Deep tunnelling of BD₃ in trifluorophosphine borane

The BD₃ group of trifluorophosphine borane (SMILES [BH3-][P+](F)(F)F) turns about its B–P bond. In cm⁻¹, on 2π-periodic functions,

H = −2.14 d²/dφ² + V, V = 972(1 − cos 3φ)/2.

V was fitted to MP2/def2-TZVP energies along a relaxed scan, and F = 2.14 comes from the reduced moment of inertia; the rounded numbers define H.

The ground state, of energy E₀, has period 2π/3. The lowest level whose state gains a phase exp(2πi/3) over that angle lies higher by δ. Bound δ without subtracting two energies. All claims are about this model, not about experiment.

Bounds on E₀, δ and the integrals M and R are rounded outwards (lower ones down, upper ones up), but the tabulated q± and ψ± to the nearest. Ratios, percentages and bounds on δ come from the printed numbers.

Put θ = 3φ, let ψ be the ground state, and write M = ∫ψ² dθ and R = ∫ψ⁻² dθ over one period. Write the other state as fψ, with f(θ + 2π) = exp(2πi/3)f(θ). Then δ = min 19.26∫ψ²|f′|²/∫ψ²|f|². Over any period f changes by √3|f|, so by Cauchy–Schwarz 3|f|² ≤ R∫ψ²|f′|², and δ ≥ 57.78/(MR). Since it is one cosine, V rises all the way from θ = 0 to π, and ψ falls. Now try f = 1 + (exp(2πi/3) − 1)t, with t(θ) = R⁻¹∫₀^θ ψ⁻². It has |f|² = 1 − 3t(1 − t), and ψ²t ≤ θ/R up to π, so ∫ψ²|f|² ≥ M − 3π²/R and δ ≤ 57.78/(MR − 3π²).

A rough E₀ is enough. With c = cos θ, exp(3.42c) has local energy 260.7273 − 420.1308c + 225.2727c² ≥ 64.8, which is Barta's lower bound. The state cos^14(θ/2) has ⟨c⟩ = 14/15 and energy 19.26·14²/108 + 972/30 ≈ 34.95 + 32.40. So 64.8 ≤ E₀ ≤ 67.4.

Start at the barrier top with ψ = 1, ψ′ = 0, and follow ψ″ = qψ, q = (V − E₀)/19.26, into the well. By Sturm's comparison a larger q makes ψ larger. On 4 steps of 45°, use q₊ = (max V − 64.8)/19.26 or q₋ = (min V − 67.4)/19.26, with values of ψ± at each step's end:

θ | V | q₋ | q₊ | ψ₋ | ψ₊
180° to 135° | 972.0 to 829.7 | 39.58 | 47.10 | 70.0 | 110
135° to 90° | 829.7 to 486.0 | 21.73 | 39.71 | 3200 | 16200
90° to 45° | 486.0 to 142.3 | 3.891 | 21.87 | 24900 | 746000
45° to 0° | 142.3 to 0.0 | −3.499 | 4.026 | held | 5910000

The first entries are cosh(6.291π/4) and cosh(6.863π/4). ψ₋ is held constant from the step on which it would turn down, since the true ψ keeps rising. Integrating exactly, M ≤ 2∫ψ₊² ≤ 1.56×10¹³ and R ≤ 2∫ψ₋⁻² ≤ 0.318, which already proves δ ≥ 1.16×10⁻¹¹ cm⁻¹. The table refines the steps, and its starred rows use 67.185 ≤ E₀ ≤ 67.187, from 13 plane waves and a Schur complement.

steps | M | R | δ | upper/lower | time
4 | [1.24×10⁹, 1.56×10¹³] | [0.291, 0.318] | [1.16×10⁻¹¹, 1.61×10⁻⁷] | 14000 | 1 ms
20 | [1.00×10¹¹, 6.83×10¹¹] | [0.2915, 0.2933] | [2.88×10⁻¹⁰, 1.99×10⁻⁹] | 6.9 | 1 ms
100 | [2.11×10¹¹, 3.34×10¹¹] | [0.29175, 0.29236] | [5.91×10⁻¹⁰, 9.39×10⁻¹⁰] | 1.59 | 9 ms
500 | [2.45×10¹¹, 2.89×10¹¹] | [0.29181, 0.29228] | [6.84×10⁻¹⁰, 8.09×10⁻¹⁰] | 1.18 | 40 ms
2500 | [2.52×10¹¹, 2.81×10¹¹] | [0.29182, 0.29226] | [7.03×10⁻¹⁰, 7.86×10⁻¹⁰] | 1.12 | 200 ms
2500* | [2.545×10¹¹, 2.583×10¹¹] | [0.2922128, 0.2922205] | [7.65×10⁻¹⁰, 7.77×10⁻¹⁰] | 1.016 | 200 ms
20000* | [2.5614×10¹¹, 2.5663×10¹¹] | [0.2922160, 0.2922173] | [7.704×10⁻¹⁰, 7.720×10⁻¹⁰] | 1.0021 | 1.5 s

At 2500 steps the rough E₀ accounts for 86% of ln(upper/lower). In the end E₀ is known to 0.002 cm⁻¹ and δ to 1.6×10⁻¹², or 0.21% of itself; subtraction would need both levels to 14 digits (uncertified, it gives 7.7122×10⁻¹⁰). Half a tunnelling period of the BD₃ group in trifluorophosphine borane is about 0.022 s. Mathieu's deep-well formula 115.56·√(2/π)·s^(3/4)·exp(−4√s), with s = 972/19.26 ≈ 50.4673, gives 7.96×10⁻¹⁰, or 1.03 times the lower bound.

Gaps and ratios use the printed bounds unless stated. Intermediate decimals and uncertified values are each rounded from full precision. The final bounds are the row with 20000 steps, and the worked staircase is the first row.